Choosing moments to bound the energy of a seven-site cluster with 12 bonds in the attractive Hubbard model

The seven sites have one orbital each, and the 12 bonds are 1–2–3–4–5, 1–3, 1–4, 1–7, 2–4, 2–5, 2–6, 3–5 and 3–6. The Hamiltonian is H = −t Σ hᵢⱼ + U Σ nᵢ↑nᵢ↓, where hᵢⱼ = Σσ (c†ᵢσ cⱼσ + h.c.) hops along a bond. Here t = 1 and U = −4, so energies are in units of t.

E₀ is the lowest energy of this finite lattice model with five electrons. Which of 11 families of constraints raise a lower bound on it most?

Bounds are rounded outwards (lower ones down, upper ones up), and in the table of candidates, shares between 1.5% and 2% are rounded down. Unless stated otherwise, gaps and percentages come from the printed numbers.

The one-electron levels are −3.931, −0.824, −0.348, 0.608, 1, 1.377 and 2.117, so five free electrons leave an open shell, with one in the orbital at −0.348, at a total of −9.86. With the interaction, the best determinant found gives E₀ ≤ −14.0637, and a Lanczos vector of spin 1/2 over 735 determinants gives E₀ ≤ −14.6612. Their difference, 0.5975, serves as the correlation energy.

A ground state chosen with total Sᶻ = ½ makes the matrix ⟨A†B⟩ positive semidefinite for A, B in any list of operators, and has ⟨A†(Σnᵢ − 5)⟩ = ⟨A†(Sᶻ − ½)⟩ = 0, so the least ⟨H⟩ under these conditions is a lower bound. The first list has 1, cᵢσ, nᵢ, nᵢ↑nᵢ↓, cᵢ↑cᵢ↓, the spins Sᵢ and their adjoints. Operators that lead to an impossible sector are set to annihilate the state. Averaging over the symmetry (2↔3) leaves 223 unknown moments, and the bound is −17.8579, which up to rounding is the free value plus U for two pairs. No state has the optimal moments found. They make site 1 empty, single and double with probabilities p₀ = 0.531, p₁ = 0.004 and p₂ = 0.465, for which Cauchy–Schwarz limits √(⟨h₁₂⟩² + ⟨h₁₃⟩² + ⟨h₁₄⟩² + ⟨h₁₇⟩²) to √(8p₁)(√p₀ + √p₂) = 0.25, yet they have √(0.457² + 0.457² + 0.707² + 1.724²) = 1.97.

At site 5 the equations of motion are
  [c₅↑, H] = −c₂↑ − c₃↑ − c₄↑ − 4n₅↓c₅↑,
  [n₅↓c₅↑, H] = −4n₅↓c₅↑ − (n₅↓c₂↑ − S⁻₅c₂↓ + c†₂↓c₅↑c₅↓) − (n₅↓c₃↑ − S⁻₅c₃↓ + c†₃↓c₅↑c₅↓) − (n₅↓c₄↑ − S⁻₅c₄↓ + c†₄↓c₅↑c₅↓).
They suggest some of these 11 candidates, each taken together with adjoints, spin-rotated images and i ↔ j:
- Hubbard operators: nᵢ↓cᵢ↑ on the 7 sites
- bond hops: c†ᵢσ cⱼσ′ on the 12 bonds
- spin-dressed electrons: Sᶻᵢcⱼ↑ + S⁻ᵢcⱼ↓ on the 12 bonds
- charge-dressed electrons: nᵢcⱼ↑ on the 12 bonds
- pair-dressed holes: c†ⱼ↓cᵢ↑cᵢ↓ on the 12 bonds
- electron triples: cᵢ↑cᵢ↓cⱼ↑ on the 12 bonds
- exchange operators: Sᵢ·Sⱼ on the 12 bonds
- distant pair dressings: c†ₖ↓cᵢ↑cᵢ↓ on the 7 pairs i, k two bonds apart
- distant pairs: cᵢσ cₖσ′ on the 7 pairs i, k two bonds apart
- two-site density matrices: ρ ⪰ 0 on the 12 bonds
- three-site density matrices: ρ ⪰ 0 on the 20 connected triples

Each round tries every candidate left. The table gives the share of the remaining gap that it closes, and the best is kept. A row ends when its family is kept. We stop after five rounds. Figures for sets whose bounds aren't printed use unrounded values.

candidate | round 1 | round 2 | round 3 | round 4 | round 5
Hubbard operators | 78%
bond hops | 76% | 35% | 24% | 16% | 5%
spin-dressed electrons | 52% | 26% | 27% | 28% | 26%
charge-dressed electrons | 0% | 45% | 35% | 41%
pair-dressed holes | 0% | 43% | 45%
electron triples | 0% | 0% | 5% | 4% | 1.5%
exchange operators | 0% | 0% | 0% | <0.1% | 0.1%
distant pair dressings | 0% | 19% | 17% | 20% | 24%
distant pairs | 0% | 0% | 0% | 0% | 0%
two-site density matrices | 50% | 28% | 0% | 0% | 0%
three-site density matrices | 74% | 60%

round | added | moments | largest block | seconds for the kept set | E₀ ≥ | gap/correlation energy
1 | Hubbard operators | 317 | 17 | 0.08 | −15.3643 | 118%
2 | three-site density matrices | 2186 | 17 | 8.0 | −14.9448 | 47%
3 | pair-dressed holes | 2378 | 27 | 9.3 | −14.8164 | 26%
4 | charge-dressed electrons | 2758 | 42 | 18 | −14.7532 | 15%
5 | spin-dressed electrons | 3398 | 57 | 26 | −14.7297 | 11%

The charge-dressed electrons work together with the Hubbard operators: they raise the bound by under 0.001 in round 1, but by 0.316 in round 2. Once the Hubbard operators are in, the gain from bond hops falls from 2.425 to 0.248. Leaving one family out of the final set multiplies its gap by 4.5 (Hubbard operators), 1.65 (three-site density matrices), 2.1 (pair-dressed holes), 1.63 (charge-dressed electrons) and 1.34 (spin-dressed electrons).

Here are some uncertified moments of the optima found, beside the symmetry-averaged trial state's. Spin correlations are left out where the energy needn't fix them yet.

moment | round 1 | round 2 | round 5 | trial state
⟨n₁⟩ | 0.888 | 0.913 | 0.898 | 0.898
⟨n₂⟩ | 0.548 | 0.503 | 0.485 | 0.483
⟨n₄⟩ | 0.595 | 0.594 | 0.555 | 0.535
⟨n₅⟩ | 0.637 | 0.577 | 0.513 | 0.458
⟨n₆⟩ | 0.892 | 1.026 | 1.135 | 1.192
⟨n₁↑n₁↓⟩ | 0.295 | 0.313 | 0.298 | 0.299
⟨n₂↑n₂↓⟩ | 0.150 | 0.108 | 0.097 | 0.096
⟨n₄↑n₄↓⟩ | 0.178 | 0.139 | 0.120 | 0.108
⟨n₅↑n₅↓⟩ | 0.208 | 0.166 | 0.121 | 0.085
⟨n₆↑n₆↓⟩ | 0.318 | 0.377 | 0.405 | 0.426
⟨h₁₂⟩ | 0.511 | 0.540 | 0.501 | 0.480
⟨h₁₄⟩ | 0.692 | 0.782 | 0.732 | 0.681
⟨h₁₇⟩ | 1.207 | 1.172 | 1.198 | 1.238
⟨h₂₃⟩ | 0.856 | 0.885 | 0.911 | 0.909
⟨h₂₄⟩ | 0.625 | 0.601 | 0.640 | 0.660
⟨S₁·S₂⟩ | – | −0.014 | −0.018 | −0.018
⟨S₁·S₄⟩ | – | −0.030 | −0.031 | −0.029
⟨S₁·S₇⟩ | – | −0.073 | −0.075 | −0.079
⟨S₂·S₃⟩ | – | −0.045 | −0.057 | −0.057

The mean occupations per one-electron orbital, each rounded on its own, are:

level | round 1 | round 2 | round 5 | trial state
−3.931 | 1.933 | 1.925 | 1.905 | 1.901
−0.824 | 1.527 | 1.587 | 1.627 | 1.645
−0.348 | 1.066 | 1.022 | 1.047 | 1.067
0.608 | 0.261 | 0.224 | 0.207 | 0.172
1.000 | 0.120 | 0.060 | 0.030 | 0.028
1.377 | 0.056 | 0.124 | 0.102 | 0.096
2.117 | 0.037 | 0.058 | 0.083 | 0.091

With the multipliers checked in interval arithmetic, the families kept give −14.7297 ≤ E₀ ≤ −14.6612. For other values of U, here is the bracket with the first list and Hubbard operators, and the share of it that one more family closes. Families that would need 1800 moments or more in the original model are left out.

U | −8 | −2 | 1 | 2 | 4 | 8 | 16
E₀ ≤ | −21.270 | −11.951 | −9.083 | −8.475 | −7.629 | −6.715 | −5.964
E₀ ≥ | −22.399 | −12.269 | −9.168 | −8.737 | −8.219 | −7.625 | −7.016
bond hops | 26% | 46% | 37% | 38% | 35% | 30% | 24%
spin-dressed electrons | 20% | 35% | 70% | 73% | 74% | 74% | 71%
charge-dressed electrons | 39% | 54% | 55% | 46% | 36% | 31% | 30%
pair-dressed holes | 41% | 49% | 37% | 30% | 20% | 14% | 10%
electron triples | 0% | 0% | 0% | 0% | 0% | 0% | 0%
exchange operators | 0% | 0% | 0% | 0% | 0% | 0% | 0%
distant pair dressings | 18% | 25% | 21% | 17% | 14% | 12% | 10%
distant pairs | 0% | 0% | 0% | 0% | 0% | 0% | 0%
two-site density matrices | 24% | 34% | 24% | 30% | 32% | 29% | 27%